Weighted clusters for the spin-1/2 Heisenberg model in a field on the ruby lattice with centred hexagons, J = (1, 1, 1), h = 2.5

Spins 1/2 sit on the infinite ruby lattice with centred hexagons. Its 2D cell has seven sites (A, B1 to B6), and B5(0,1) is B5 shifted by (0,1) cells. Each cell's 18 bonds form three symmetry classes:
class 1, J₁ = 1: B1–B2, B1–B3, B2–B3, B4–B5, B4–B6, B5–B6 (making triangles)
class 2, J₂ = 1: B1–B4, B1–B5(0,1), B2–B4(1,0), B2–B6(0,1), B3–B5(1,0), B3–B6 (making hexagons)
class 3, J₃ = 1: A–B1, A–B2(−1,0), A–B3(−1,1), A–B4, A–B5(0,1), A–B6(−1,1) (spokes, making six-arm stars)
H = Σ J Sᵢ·Sⱼ − h Σ Sᶻᵢ counts each bond once, with h = 2.5 and ħ = 1. Bound the ground-state energy per site, e.

Bounds are rounded outwards (lower ones down, upper ones up), and the levels in the term-by-term sum down. Unless stated otherwise, gaps and percentages come from the printed numbers.

Let c₁, c₂, c₃ be the means of ⟨S·S⟩ over each class and m(A), m(B) those of ⟨Sᶻ⟩ over each letter's sites. Then e = (6/7)c₁ + (6/7)c₂ + (6/7)c₃ − (5/14)m(A) − (15/7)m(B). Let each bond take the field (5/12)|J| from an A site and 0.5 |J| from a B site. One bond splits by its total Sᶻ, with levels −0.75, 0.25, −0.25, 0.75 in classes 1 and 2; −0.25 ± √(0.5² + (1/24)²), −5/24, 17/24 in class 3. Term by term, e ≥ −(12/7) × 0.75 − (6/7) × 0.7518 > −1.9302.

Any state bounds e from above. These repeat a unit along the given cell vectors, perhaps with commuting or disjoint gates on top, so that interval arithmetic can evaluate them on the infinite lattice.
optimized unit | repeated by | e ≤
21 unentangled spins | (1,1) (1,−2) | −0.7448
21 spins with 54 commuting gates exp(−iθSᶻSᶻ), one a bond, in local axes | (1,1) (1,−2) | −0.8109
two 14-site clusters | (2,−2) (1,1) | −0.8030
one 14-site and one 7-site cluster joined by three 4-site and three 3-site gates | (1,1) (1,−2) | −0.8287

For Anderson's cluster bound, spread one cell's total couplings, 6 for c₁, 6 for c₂, 6 for c₃, −2.5 for m(A) and −15 for m(B), over the matching terms in a cluster, to make an operator W. Averaged over its symmetry copies, ⟨W⟩ = 7e in the ground state, so e ≥ λ/7 for its lowest eigenvalue λ. The weights can be tuned, and other terms added with weights that cancel over equivalent places, since neither changes that average. These are five of 38 clusters tried with tuned weights, each the best trade-off of bound and simplicity in its size range, except IV, picked as a weaker contrast:
I, A with four of its six neighbours and two further sites: A, B1, B4, B5(0,1), B6(−1,1), B2, B3
II, a triangle with six of its eight neighbours: A, B1, B4, B2(−1,0), B5(0,1), B3, B6, B2, B5
III, a square with its eight neighbours: B1, B3, B6, B4, B2, B5, A, A(1,−1), B2(−1,0), B2(0,−1), B5(1,0), B5(0,1)
IV, a class-1 triangle with its nine neighbours: B1, B2, B3, A, A(1,0), A(1,−1), B4, B6, B4(1,0), B5(1,0), B5(0,1), B6(0,1)
V, a triangle with its eight neighbours and three further sites: A, B1, B4, B3, B6, A(1,−1), B2(−1,0), B5(0,1), B3(−1,1), B6(−1,1), B2, B5, B2(0,−1), B5(1,0)

The table has certified lower bounds on e, with the number of free weights in brackets. The gap is from a row's best bound to the best trial state's energy, relative to that energy's magnitude, 0.8287.
cluster | sites | bonds by class | equal weights | tuned weights | added pair terms | added three-site terms | gap | seconds
I | 7 | 3+2+4 | −1.2560 | −0.9399 (6) | −0.9243 (14) | −0.9188 (22) | 11% | 0.6
II | 9 | 6+4+4 | −1.0549 | −0.8988 (8) | −0.8891 (26) | −0.8802 (80) | 6.2% | 1
III | 12 | 6+6+8 | −1.0495 | −0.8822 (5) | −0.8762 (17) | −0.8696 (53) | 4.9% | 5
IV | 12 | 6+6+9 | −0.9620 | −0.8913 (3) | −0.8897 (9) | −0.8865 (27) | 7.0% | 4
V | 14 | 6+9+10 | −1.0156 | −0.8751 (17) | −0.8665 (77) | not run | 4.6% | 33
On V, tuned weights close 75% of the gap from −1.0156 and added pair terms 4.6%.

Number the sites of III from 1 to 12. Each row's terms share its weight evenly.
for | terms | equal weight | mean in a ground state of that W | tuned weight
c₁ | 1–2, 3–4 | 2 | −0.421 | 2.51
c₁ | 1–5, 2–5, 3–6, 4–6 | 4 | −0.018 | 3.49
c₂ | 1–4, 2–3 | 2 | −0.469 | 3.13
c₂ | 1–12, 2–11, 3–10, 4–9 | 4 | −0.108 | 2.87
c₃ | 1–7, 2–8, 3–8, 4–7 | 3 | −0.006 | 4.26
c₃ | 7–9, 7–12, 8–10, 8–11 | 3 | 0.236 | 1.74
m(A) | 7, 8 | −2.5 | 0.493 | −2.5
m(B) | 1, 2, 3, 4 | −6 | 0.038 | −11.3
m(B) | 5, 6 | −3 | 0.488 | −1.52
m(B) | 9, 10, 11, 12 | −6 | 0.471 | −2.18
Equal weights let m(B) be 0.038 on site 1 but 0.488 on the equivalent site 5. Tuning gives these two terms the weights −2.8 and −0.76, and both means become 0.238 in a mixture of the tuned W's lowest states. For total Sᶻ = 0, 1, 2, 3, 4, W's lowest levels are −5.7203, −5.9679, −6.1771, −6.1746, −6.1283, and no other sector goes below the least of them. With these rounded weights, interval Cholesky factorization proves W ≥ −6.1771, so e ≥ −0.8825. The table's −0.8822 comes from a separate certificate, with the weights tuned to seven decimals.

That optimum still tells apart operators that the lattice makes equivalent. Added terms equalize the sets (a), (b) and (c) in turn, each the best of up to four tried, using three of the twelve further free weights.
set | added terms | mean just before its turn | weight
(a) | SˣSˣ + SʸSʸ on 1–6, 2–6, 3–5, 4–5 | 0.026 | −0.28
(a) | SˣSˣ + SʸSʸ on 1–11, 2–12, 3–9, 4–10 | 0.077 | 0.28
(b) | SˣSˣ + SʸSʸ on 1–8, 2–7, 3–7, 4–8 | 0.022 | −0.48
(b) | SˣSˣ + SʸSʸ on 5–7, 5–8, 6–7, 6–8 | 0.053 | 0.48
(c) | Sᶻ₁Sᶻ₃, Sᶻ₂Sᶻ₄ | 0.079 | 0.22
(c) | Sᶻ₅Sᶻ₁₁, Sᶻ₅Sᶻ₁₂, Sᶻ₆Sᶻ₉, Sᶻ₆Sᶻ₁₀ | 0.038 | −0.22
The ten earlier weights are now 2.59, 3.41, 3.14, 2.86, 4.36, 1.64, −2.5, −11.43, −1.47, −2.1. With this rounding, W ≥ −6.1495, so e ≥ −0.8785, a gain of 0.004. With unrounded weights, the three steps bring 58%, 19% and 22% of the gain (99% in all, owing to rounding). The table's −0.8762 comes from a separate certificate, with all 17 free weights tuned to seven decimals.

The best lower bound is the table's entry for V with added pair terms, whose certificate isn't printed. So −0.8665 ≤ e ≤ −0.8287, which is 0.0839 to 0.1217 below the unentangled state's −0.7448. Diagonalizing 14 sites with periods (1,0) (1,−2) gives an uncertified −0.8240, which the upper bound rules out for the infinite lattice.
uncertified mean | optimum of cluster V | best trial state | difference × coefficient in e
c₁ | −0.1101 | −0.0449 | 0.0559
c₂ | −0.1520 | −0.0984 | 0.0459
c₃ | −0.0448 | −0.0710 | −0.0225
m(A) | 0.2717 | 0.1948 | 0.0275
m(B) | 0.2363 | 0.2686 | −0.0692
The last column adds up to 0.0376, which differs from cluster V's gap of 0.0378 owing to rounding.

Retuning cluster III, without added terms, at other values of h gives these bounds, beside some of its uncertified means:
h | e ≥ | m(A) | m(B)
1 | −0.6365 | 0.20 | 0.08
1.5 | −0.6943 | 0.13 | 0.14
2 | −0.7778 | 0.16 | 0.19
3 | −1.0110 | 0.20 | 0.30
3.5 | −1.1708 | 0.24 | 0.35
4.5 | −1.6072 | 0.50 | 0.50
Used as a trial state at another h, the original ground state has energy e + (−(1/7)m(A) − (6/7)m(B))(h − 2.5), which can't be below that row's bound. Since e ≤ −0.8287, h = 3.5 gives (1/7)m(A) + (6/7)m(B) ≤ (−1.1708 + 0.8287)/(−1) ≤ 0.343 and h = 1.5 gives (1/7)m(A) + (6/7)m(B) ≥ (−0.6943 + 0.8287)/1 ≥ 0.134.